A band-filling lower bound for the infinite-U Hubbard model on the square lattice with flux π at n = 7/8

Spin-½ electrons move on an infinite two-dimensional lattice with sites A and B in each cell, and the operators c are projected so that no site is doubly occupied. Each cell's bonds, with the far end's cell offset in brackets, are of two types:
  α: A–B, B–A(1,0), with t = 1
  β: A–A(0,1), with t = 1; B–B(0,1), with t = −1
Each site has four bonds.

  H = −Σ_bonds t T_ij,

with T_ij = Σ_σ (c†_iσ c_jσ + h.c.) and n_i = n_i↑ + n_i↓. There are n = 7/8 electrons per site, or 7/4 per cell, and e is the ground-state energy per site. How well does Pauli's principle for the projected operators bound e?

Bounds are rounded outwards (lower ones down, upper ones up). Gaps and percentages come from the printed numbers.

All sites are equivalent, so a ground state averaged over lattice symmetries and spin rotations has ⟨n_iσ⟩ = 7/16. The projected operators obey {c_iσ, c†_jσ} = δ_ij (1 − n_i,−σ), so a level ε of the hopping matrix holds at most 9/16 of an electron of each spin. For any μ,
  e ≥ 0.875μ + 2 avg f(ε), with f = min(0, τ) and τ = (9/16)(ε − μ),
where avg is the mean over the levels.

At wave vector k the levels solve ε² − 4 − 2 cos k₁ − 2 cos 2k₂ = 0. Let w sum the products of t over the walks of j steps from A to each site. By j:
    1: 1 on B(−1,0), A(0,−1), B, A(0,1). Σw² = 4.
    2: 4 on A; 1 on A(−1,0), A(0,−2), A(0,2), A(1,0). Σw² = 20.
    3: 5 on B(−1,0), A(0,−1), B, A(0,1); 1 on B(−2,0), B(−1,−2), A(−1,−1), A(−1,1), B(−1,2), A(0,−3), B(0,−2), B(0,2), A(0,3), A(1,−1), B(1,0), A(1,1). Σw² = 112.
    4: 20 on A; 8 on A(−1,0), A(0,−2), A(0,2), A(1,0); 2 on A(−1,−2), A(−1,2), A(1,−2), A(1,2); 1 on A(−2,0), A(0,−4), A(0,4), A(2,0). Σw² = 676.
    5: 28 on 4 sites; 10 on 8 sites; 9 on 4 sites; 2 on 8 sites; 1 on 12 sites. Σw² = 4304.
    6: 112 on A; 57 on 4 sites; 24 on 4 sites; 12 on 4 sites; 3 on 8 sites; 1 on 4 sites. Σw² = 28496.
The moment M_j = avg ε^j is (−1)^j w at the start, and M_2j = Σw². So M_2 = 4, M_4 = 20, M_6 = 112 and M_8 = 676, and odd ones vanish.

A site's |t| add up to 4, so x = ε/4 lies in [−1, 1], and any polynomial p(x) ≤ f there gives a bound. It suffices that p ≤ 0 and p ≤ τ, which exact root isolation confirms. The mean of x^j is M_j/4^j.
  μ = 1.3: τ = 0.5625ε − 0.73125, p = −0.943x² + 1.738x − 0.801, and 1.1375 + 2(−0.801 − 0.943 × 0.25) gives e ≥ −0.9360.
  μ = 2: τ = 0.5625ε − 1.125, p = −1.753x⁴ − 0.896x³ + 0.409x² + 2.384x − 1.165, and 1.75 + 2(−1.165 + 0.409 × 0.25 − 1.753 × 0.078125) gives e ≥ −0.6495.
  μ = 2.2: τ = 0.5625ε − 1.2375, p = −2.492x⁶ − 2.559x⁵ + 0.22x⁴ + 0.82x³ + 0.113x² + 2.185x − 1.252, and 1.925 + 2(−1.252 + 0.113 × 0.25 + 0.22 × 0.078125 − 2.492 × 7/256) gives e ≥ −0.6245.
For the last, with each entry rounded from its exact value:
ε | τ | f | p
−4 | −3.488 | −3.488 | −3.857
−3 | −2.925 | −2.925 | −2.940
−2 | −2.363 | −2.363 | −2.364
−1 | −1.800 | −1.800 | −1.801
0 | −1.238 | −1.238 | −1.252
1 | −0.675 | −0.675 | −0.688
2 | −0.113 | −0.113 | −0.134
3 | 0.450 | 0 | −0.185
4 | 1.013 | 0 | −2.965

Upper bounds come from trial states. Uncorrelated sites, filled at random, have energy 0. A Fermi sea with one fixed spin direction on each site (a net spin of 0.44 per site) gives e ≤ −0.3212. Separate strips holding 7/8 of the bonds, in matrix-product states of bond dimension 120, give e ≤ −0.3712. A gap is the distance from a lower bound to −0.3712, relative to the energy 0.3712 gained over the uncorrelated sites.

Higher degrees use longer walks:
highest degree allowed | μ | lower bound | gap | seconds
2 | 1.3 | −0.9360 | 152% | <0.1
4 | 2 | −0.6495 | 75% | <0.1
6 | 2.2 | −0.6245 | 68% | <0.1
8 | 2.1 | −0.6218 | 68% | 0.1
12 | 2.05 | −0.6107 | 65% | 0.1
16 | 2.08 | −0.6073 | 64% | 0.2
24 | 2.06 | −0.6050 | 63% | 0.6

Without the projection, the degree-24 bound on the free band is −1.8193, a gap of 390%. The table's last row closes 84% of that.

Anderson's bound instead spreads one cell of H − μN over equivalent terms of an operator h on the sites A00 B00 A01 B01 A02 B02, numbered from 1, and takes its lowest level over all particle numbers. Symmetries may change signs of c, so within a type a hopping on a bond of opposite t counts with a minus sign. Sites are named by position, so B10 is site B of cell (1,0). The best weights, at μ = 3.85, round to
  h = −1.11(T_12 + T_56)/2 − 0.89 T_34 − (T_13 + T_35)/2 + (T_24 + T_46)/2 − 2.03(n_1 + n_5)/2 − 2.03(n_2 + n_6)/2 − 1.82 n_3 − 1.82 n_4.
With 0, 1, 2, … electrons the lowest levels are about 0.00, −2.91, −4.94, −6.51, −7.36, −7.700, −7.700. The proved minimum gives e ≥ [−7.7001 + 3.85 × 1.75]/2 = −0.4813.
Below, n varies, and new upper bounds are from mean-field states.
n | no projection | degree 24 | cluster | upper bound
1/8 | −0.3396 | −0.3386 | −0.3536 | −0.3212
1/4 | −0.6466 | −0.6385 | −0.7072 | −0.5895
1/2 | −1.1883 | −1.1278 | −1.2299 | −0.9580
3/4 | −1.6443 | −1.0754 | −0.8709 | −0.5895
7/8 | −1.8193 | −0.6050 | −0.4813 | −0.3712
The cluster beats the degree-24 bound at n = 3/4 and 7/8.

Result: −0.4813 ≤ e ≤ −0.3712, a gap of 30%. The lower bound comes from the cluster, as worked above. The best mean-field energy found, −0.3212, is too high by 0.0500 to 0.1601.